The three lowest ³D levels of C⁴⁺, with the repulsion screened at κ = 1.5

Two electrons move in continuous space around a fixed nucleus of charge 6. In atomic units,
H = p₁²/2 + p₂²/2 − 6/r₁ − 6/r₂ + exp(−1.5r₁₂)/r₁₂.
The ³D sector has L = 2, even parity and antisymmetry in the positions of 1 and 2. Its continuum starts at E∞ = −18, the 1s energy of C⁵⁺. Enclose its lowest levels E₁ ≤ E₂ ≤ E₃, relative to the binding energies Bₖ = E∞ − Eₖ, taking the bound on E₄ from a homotopy.

Bounds and the final ranges are rounded outwards (lower ends down, upper ends up), but Ritz values along the path to the nearest. Gaps, shortfalls and margins come from the printed numbers, unless stated otherwise.

The start. Dropping exp(−1.5r₁₂)/r₁₂ leaves the hydrogenic H(0), whose lowest ³D levels are at least −20.0000 (1s3d), −19.1250 (1s4d), −18.7200 (1s5d), −18.5000 (1s6d), −18.3674 (1s7d), −18.2813 (1s8d), −18.2223 (1s9d), −18.1800 (1s10d), −18.1488 (1s11d) and −18.1250 (1s12d).

The homotopy. H(t) = H(0) + t × exp(−1.5r₁₂)/r₁₂ increases with t, so a lower bound on a level holds for all later t. Each step picks a t at which level j is still under the known bound ρ on level j + 1, and bounds level j by Temple's inequality, Eⱼ ≥ ⟨H⟩ − σ²/(ρ − ⟨H⟩), for a function of 170 terms with variance σ². It starts from H(0)'s level 5, and rounds each bound down:
t | known | ⟨H(t)⟩ | σ² | new
1 | E₅ ≥ −18.3674 | −18.49016 | 8.61e-6 | E₄ ≥ −18.4903
So the index falls from 5 to 4, and that level's Ritz value at t = 1 is −18.4902.

The lowest Ritz values along the path, in the homotopy's space of 170 terms:
t | E₁ | E₂ | E₃ | E₄
0 | −20.0000 | −19.1250 | −18.7200 | −18.5000
0.25 | −19.9756 | −19.1160 | −18.7155 | −18.4975
0.5 | −19.9522 | −19.1072 | −18.7112 | −18.4950
0.75 | −19.9299 | −19.0987 | −18.7069 | −18.4925
1 | −19.9085 | −19.0904 | −18.7028 | −18.4902

Temple and Lehmann. Take the bound on E₄ as ρ = −18.4903. No level lies between E₃ and ρ, so (H − E₃)(H + 18.4903) ≥ 0. Any ψ with ⟨H⟩ < −18.4903 and variance σ² then gives E₃ ≥ ⟨H⟩ − σ²/(−18.4903 − ⟨H⟩). Temple's bound uses the third Rayleigh–Ritz function, and Lehmann's the function that maximizes the right-hand side, among
ψ = [w₂²P(Ω) + w₁w₂P(Ω − 2) + w₁²P(Ω − 4)] exp(−6r₁ − r₂) + [w₂²P(Ω − 2) + w₁w₂P(Ω − 3)] exp(−6r₁ − 6r₂) − (1 ↔ 2),
where wⱼ = xⱼ + iyⱼ, and each P(n) is any polynomial of degree n in r₁, r₂, r₁₂ (absent for n < 0). The table gives the Ritz upper bound, that function's variance, the two lower bounds, and the gap from Lehmann to Ritz.
Ω | terms | Ritz | σ² | Temple | Lehmann | gap/B₃ | seconds
1 | 4 | −1.27 | 109 | – | – | – | 0.04
2 | 12 | −18.6757 | 0.01344 | −18.749 | −18.712 | 0.052 | 0.1
3 | 28 | −18.7007 | 0.00374 | −18.719 | −18.7079 | 0.010 | 0.2
4 | 57 | −18.70277 | 2.00e-4 | −18.70372 | −18.70316 | 5.5e-4 | 0.5
5 | 103 | −18.7028069 | 6.66e-5 | −18.70313 | −18.702871 | 9.1e-5 | 2
6 | 171 | −18.7028080 | 1.04e-5 | −18.702857 | −18.7028169 | 1.3e-5 | 3
Up to Ω = 1 the Ritz value exceeds −18.4903, so no lower bound is given. Interval arithmetic certifies −18.7028169 ≤ E₃ ≤ −18.7028080, and the upper bound gives the scale B₃ ≈ 0.7028.

A certificate of 10 terms:
ψ = (1 − 0.8419r₂ + 0.00198r₁₂ + 0.1863r₂² − 0.0004757r₁₂² − 0.01016r₂³ + 0.00003409r₁₂³) w₂² exp(−6r₁ − r₂) + (−0.08822 − 0.6432r₂ + 0.4957r₁₂) w₂² exp(−6r₁ − 6r₂) − (1 ↔ 2)
has ⟨H⟩ ≈ −18.70049 and σ² ≈ 0.00159. Subtracting 0.00159/0.21019 gives E₃ ≥ −18.7081, which is 0.0075 B₃ short of the upper bound. Refitting without each term in turn, with unrounded coefficients, multiplies the shortfall by 2.3, 2.0, 1.0, 1.6, 1.0, 1.3, 1.0, 1.1, 1.1, 1.5.

Uncertified moments of three trial functions for E₃, where a cusp is the mean logarithmic slope of ψ at contact:
function | Ritz, Ω = 2 | Lehmann, Ω = 2 | Ritz, Ω = 6
⟨r₁⟩ = ⟨r₂⟩ | 3.701 | 3.728 | 3.074
⟨r₁₂⟩ | 7.158 | 7.211 | 5.905
⟨1/r₁₂⟩ | 0.1740 | 0.1655 | 0.2326
cusp in r₁ (Kato's value: −6) | −6.000 | −6.000 | −6.000

Level 2. The lower bound on E₃, rounded down, now serves as ρ = −18.703, with
ψ = [w₂²P(Ω) + w₁w₂P(Ω − 2) + w₁²P(Ω − 4)] exp(−6r₁ − 1.2r₂) + [w₂²P(Ω − 2) + w₁w₂P(Ω − 3)] exp(−6r₁ − 6r₂) − (1 ↔ 2).
Ω | terms | Ritz | σ² | Temple | Lehmann | gap/B₂ | seconds
1 | 4 | −19.0438 | 0.0221 | −19.109 | −19.103 | 0.054 | 0.04
2 | 12 | −19.08699 | 0.00656 | −19.105 | −19.101 | 0.013 | 0.1
3 | 28 | −19.09035 | 0.00137 | −19.0939 | −19.09124 | 8.2e-4 | 0.2
4 | 57 | −19.090418 | 3.62e-4 | −19.09136 | −19.09063 | 1.9e-4 | 0.5
5 | 103 | −19.090423 | 5.00e-5 | −19.09056 | −19.090475 | 4.8e-5 | 2
6 | 171 | −19.0904244 | 3.92e-6 | −19.090435 | −19.0904292 | 4.4e-6 | 3
So −19.0904292 ≤ E₂ ≤ −19.0904244, and the upper bound gives the scale B₂ ≈ 1.090.

A certificate of 9 terms:
ψ = (1 − 0.507r₂ + 0.00965r₁₂ + 0.148r₂² + 0.00000653r₁r₁₂ − 0.00263r₁₂² − 0.0434r₂³ + 0.000216r₁₂³) w₂² exp(−6r₁ − 1.2r₂) + (0.529r₁₂) w₂² exp(−6r₁ − 6r₂) − (1 ↔ 2)
has ⟨H⟩ ≈ −18.908139 and σ² ≈ 0.03757. Subtracting 0.03757/0.205139 gives E₂ ≥ −19.09129, which is 7.9e-4 B₂ short of the upper bound. Refitted without each term in turn, the shortfall grows by factors of 1.7, 1.3, 1.1, 2.7, 1.0, 1.1, 8.2, 1.0, 1.4.

What mattered for E₂. With the space at Ω = 5 restricted in one way at a time, the unrounded bounds lie this far from the unrounded Ritz value at Ω = 6, in units of B₂:
restriction | terms | Ritz above | Lehmann below
full space | 103 | 6.6e-7 | 4.6e-5
without exp(−6r₁ − 6r₂) | 80 | 6.3e-5 | 2.6e-4
no r₁₂ in P | 46 | 5.6e-5 | 3.0e-4
even powers of r₁₂ in P | 65 | 1.4e-5 | 2.8e-4
P linear in r₁₂ | 75 | 2.8e-6 | 1.8e-4
P quadratic in r₁₂ | 91 | 8.5e-7 | 7.8e-5
only the factor w₂² | 76 | 1.4e-6 | 8.4e-5

Level 1. The lower bound on E₂, rounded down, now serves as ρ = −19.091, with
ψ = [w₂²P(Ω) + w₁w₂P(Ω − 2) + w₁²P(Ω − 4)] exp(−6r₁ − 2.8r₂) + [w₂²P(Ω − 2) + w₁w₂P(Ω − 3)] exp(−6r₁ − 6r₂) − (1 ↔ 2).
Ω | terms | Ritz | σ² | Temple | Lehmann | gap/B₁ | seconds
0 | 1 | −19.45 | 1.56 | −23.8 | −23.8 | 2.3 | 0.03
1 | 4 | −19.85 | 0.246 | −20.18 | −20.00 | 0.079 | 0.03
2 | 12 | −19.9045 | 0.0382 | −19.952 | −19.9118 | 0.0038 | 0.1
3 | 28 | −19.90831 | 0.00278 | −19.9118 | −19.90871 | 2.1e-4 | 0.3
4 | 57 | −19.908482 | 1.39e-4 | −19.90866 | −19.908513 | 1.6e-5 | 0.6
5 | 103 | −19.90848783 | 7.03e-6 | −19.9084965 | −19.9084914 | 1.9e-6 | 2
At Ω = 2, by the unrounded values, Lehmann gives up about 0.0069 in ⟨H⟩ to cut σ² from 0.0382 to 0.0114. So −19.9084914 ≤ E₁ ≤ −19.90848783, and the upper bound gives the scale B₁ ≈ 1.908.

A certificate of 8 terms:
ψ = (r₂ + 0.057r₁₂ − 0.28r₂² + 0.00047r₁r₁₂ − 0.015r₁₂² + 0.19r₂³) w₂² exp(−6r₁ − 2.8r₂) + (0.36 + 0.54r₂) w₂² exp(−6r₁ − 6r₂) − (1 ↔ 2)
has ⟨H⟩ ≈ −19.90731 and σ² ≈ 0.002524. Subtracting 0.002524/0.81631 gives E₁ ≥ −19.9105, which is 0.0011 B₁ short of the upper bound. Refitted without each term in turn, the shortfall grows by factors of 43, 3.3, 2.6, 1.0, 2.0, 6.3, 16, 2.0.

Where the slack in E₁ is. By quadrature, each range of the larger distance holds these shares of the Ritz function's probability and variance:
max(r₁, r₂) | probability at Ω = 4 | σ² at Ω = 2 | σ² at Ω = 4
below 0.08 | < 0.1% | 0.2% | 1.1%
0.08 to 0.4 | 0.1% | 52.2% | 55.8%
0.4 to 2 | 62.9% | 36.8% | 33.8%
2 to 5 | 37.0% | 10.7% | 6.5%
above 5 | < 0.1% | 0.1% | 2.8%

What the starting level buys:
start at t = 0 | steps in t | E₄ ≥ | margin over E₃'s upper bound, in B₃
E₄ ≥ −18.5 | none | −18.5 | 0.29
E₅ ≥ −18.3674 | 1 | −18.4903 | 0.30
E₆ ≥ −18.2813 | 1, 1 | −18.4903 | 0.30
E₇ ≥ −18.2223 | 1, 1, 1 | −18.4903 | 0.30
E₈ ≥ −18.18 | 1, 1, 1, 1 | −18.4903 | 0.30
E₉ ≥ −18.1488 | 1, 1, 1, 1, 1 | −18.4903 | 0.30
E₁₀ ≥ −18.125 | 1, 1, 1, 1, 1, 1 | −18.4903 | 0.30

What follows. One unit of energy is about 27.211 eV, and the approximate values come from the lower ends. The last 2 columns show how far each lower bound falls short of the best upper one, divided by that level's scale.
k | Bₖ | ≈ Bₖ in eV | H(0) | Lehmann
1 | 1.90848783 to 1.90849140 | 51.9 | 0.048 | 1.9e-6
2 | 1.0904244 to 1.0904292 | 29.7 | 0.032 | 4.4e-6
3 | 0.7028080 to 0.7028169 | 19.1 | 0.024 | 1.3e-5
The fourth ³D level is bound by at most 0.50.